A local energy with a node for a Coulomb-plus-quadratic potential in five dimensions

A particle in five dimensions has H = −∇² + V with V = 9r² − 2/r (ħ²/2m = 1). E₀ < E₁ < … are its levels among radial states. Bound the excited level E₁.

Bounds are rounded outwards (lower ones down, upper ones up). Gaps and percentages come from the rounded numbers as printed.

Here ∇²ψ = ψ″ + 4ψ′/r, with weight r⁴.

Let ξ = P exp(−∫W dr) have one node. States that vanish at ξ's node form a subspace of codimension one, on which Barta's argument works on each side, so E₁ ≥ inf U with U = Hξ/ξ = V + div W − W² + (2WP′ − ∇²P)/P and div W = W′ + 4W/r. W is chosen to cancel the pole, and primes mean d/dr.

Take P = r − 5/6 and W = 72r/25. Then
  2WP′ − ∇²P = 144r/25 − 4/r = (144/25 + 24/(5r))(r − 5/6)
  V + div W − W² = 441r²/625 + 72/5 − 2/r
  U = 441r²/625 + 504/25 + 14/(5r)
  r(U − 47/2) = 441r³/625 − 167r/50 + 14/5 = (r − 5/4)²(441r/625 + 3359/2000) + (169/2000)(r − 75/52)² ≥ 0
so E₁ ≥ 47/2 = 23.5.

Take P = r − 13/15 and W = 3r − 19/65. Then
  2WP′ − ∇²P = 6r − 38/65 − 4/r = (6 + 60/(13r))(r − 13/15)
  V + div W − W² = 114r/65 + 63014/4225 − 206/(65r)
  U = 114r/65 + 88364/4225 + 94/(65r)
  r(U − 24) = 114r²/65 − 13036r/4225 + 94/65 = (114/65)(r − 9/10)² + 302r/4225 + 83/3250 ≥ 0
so E₁ ≥ 24.

Upper bound. The eigenvalues of H on any two-dimensional subspace, its Ritz values, lie above E₀ and E₁ in turn. Take φ = r² e^(−5r) and the orthogonal χ = (r − 9/10)φ. Matrix elements are taken as (g, Hh) = ∫(g′h′ + Vgh). Averaging over the normalized φ², ⟨rⁿ⁺¹⟩/⟨rⁿ⟩ = (n + 9)/10, so ⟨1/r²⟩ = 25/14, ⟨1/r⟩ = 5/4, ⟨r⟩ = 9/10, ⟨r²⟩ = 9/10, ⟨r³⟩ = 99/100 and ⟨r⁴⟩ = 297/250. Then
  (φ, Hφ) = ⟨9r² + 25 − 22/r + 4/r²⟩ = 81/10 + 25 − 55/2 + 50/7 = 446/35
  (φ, Hχ) = ⟨9r³ − 81r²/10 + 25r − 99/2 + 129/(5r) − 18/(5r²)⟩ = 891/100 − 729/100 + 45/2 − 99/2 + 129/4 − 45/7 = 309/700
  (χ, Hχ) = ⟨9r⁴ − 81r³/5 + 3229r²/100 − 77r + 1557/20 − 1431/(50r) + 81/(25r²)⟩ = 2673/250 − 8019/500 + 29061/1000 − 693/10 + 1557/20 − 1431/40 + 81/14 = 1593/700
  ‖χ‖² = ⟨r² − 9r/5 + 81/100⟩ = 9/10 − 81/50 + 81/100 = 9/100
The Ritz values solve (E − 446/35)(E − 177/7) = 10609/4900, so E₀ ≤ 1331/70 − √((439/70)² + 10609/4900) < 12.58 and E₁ ≤ 1331/70 + √((439/70)² + 10609/4900) < 25.46.

So 24.00 ≤ E₁ ≤ 25.46, a gap of 12% of the spacing E₁ − E₀ (12.3). Numerically (uncertified) E₁ ≈ 24.613. On the same scale the lower bounds 23.50 and 24.00 miss it by 9.0% and 5.0%, and the upper by 6.9%.